Bose–Bose mixture on the fluorite lattice at filling 1/2 + 1/2

Each site of the infinite fluorite lattice (fcc A sites, bonded to B sites in all the tetrahedral holes) holds any number of bosons a and b, with n = n_a + n_b. An A site (1/3 of all) has 8 neighbours, and a B site has 4 neighbours.
H = −Σ_⟨ij⟩ K_ij + Σ u_i, with K_ij = a_i†a_j + ½b_i†b_j + h.c. and u = 8n_a(n_a − 1) + 8n_b(n_b − 1) − 8n_a n_b.
Bound e, the lowest energy per site at mean density ⟨n_a⟩ = 1/2 and ⟨n_b⟩ = 1/2.

Bounds and percentage ranges are rounded outwards (lower ends down, upper ends up). Gaps and other percentages come from the printed numbers.

Anderson's bound writes H as a sum of overlapping cluster Hamiltonians h, each at least its lowest level. A chemical potential handles the density: replacing u by v = u + 6.1n_a + 4.3n_b shifts e by 5.2. Each h conserves N = Σ n, so small N can be diagonalized (levels at or near the minimum are rounded down, to certified floors). For the tail of large N, h is bounded by a sum of one-site floors, since K_ij ≤ κ_i + κ_j with κ = n_a + ½n_b, and minimizing over the composition gives u ≥ 2n² − 8n. Of the coefficients of n_a and n_b, the lower is used for n.
A bond, from A to B, has h = −K₁₂ + (1/8)v₁ + ¼v₂. On |0, ab⟩, |b, a⟩, |a, b⟩, |ab, 0⟩ it is [0.6, −1/2, −1, 0; −1/2, 33/16, 0, −1; −1, 0, 1.8375, −1/2; 0, −1, −1/2, 0.3]. For N = 0…7 the lowest levels, with their (N_a, N_b), are 0, 0.074 (1, 0), −0.4944 (1, 1), −0.132 (1, 2), −0.485 (2, 2), 0.555 (3, 2), 1.007 (3, 3), 2.697 (4, 3). For whole n the floor is 0.25n² − 1.2375n ≥ n − 4.95 on A and 0.5n² − 1.475n ≥ n − 2.95 on B, so h ≥ N − 7.9, which is at least 0.1 from N = 8 on. So e ≥ −5.2 + 8/3 × (−0.4944) ≥ −6.519.

Trial states bound e from above. The best Gutzwiller product of one-site states that was found has probabilities P(0), P(1), … ≈ 0.236, 0.307, 0.390, 0.062, 0.005, <0.001, … with |⟨a⟩| = 0.70 and |⟨b⟩| = 0.61 on A, and 0.456, 0.256, 0.267, 0.020, 0.001, <0.001, … with |⟨a⟩| = 0.55 and |⟨b⟩| = 0.50 on B. From its unrounded amplitudes, on-site energy −2.3018 and hopping −2.8611 give e ≤ −5.162. Products of clusters of 2 and 1 sites, holding 1/8 of the bonds, give −5.174.

In the table, a cluster's bonds first have equal weights within a class, each with its share of its ends. Then each u, n_a, n_b and bond gets its own weight. The chemical potential is optimized for every entry. Sectors up to the listed N are certified one by one, on symmetric states, which hold the lowest level by Perron–Frobenius. Gaps from the reweighted bounds to −5.174 are relative to T = 2.86, the size of the hopping energy in the cluster product.
clusters | sites | N ≤ | states in the largest sector | e ≥ (equal) | e ≥ (reweighted) | gap | seconds
bonds | 2 | 18 | 100 | −6.517 | −6.517 | 47% | 0.8
pairs of adjacent bonds | 3, 3 | 13 | 512 | −6.062 | −6.009 | 29% | 5
4-rings | 4 | 16 | 7125 | −5.835 | −5.835 | 23% | 11

At the optimum the 4-site cluster has N = 4 and 6 with weights 0.82 and 0.18. Thus −5.835 ≤ e ≤ −5.174, and the Gutzwiller bound is too high by 0.41% to 24% of T.

With the hopping scaled by s, using reweighted pairs of adjacent bonds:
s | e ≥ | Gutzwiller e ≤
1/4 | −4.138 | −3.999
1/2 | −4.566 | −4.062
3/4 | −5.221 | −4.510
5/4 | −6.874 | −5.921
3/2 | −7.786 | −6.745
2 | −9.691 | −8.514
As e is concave in s, the true hopping energy at s = 1 is at least (−9.691 + 5.174)/1 = −4.517 and at most (−5.174 + 4.138)/0.75 < −1.381.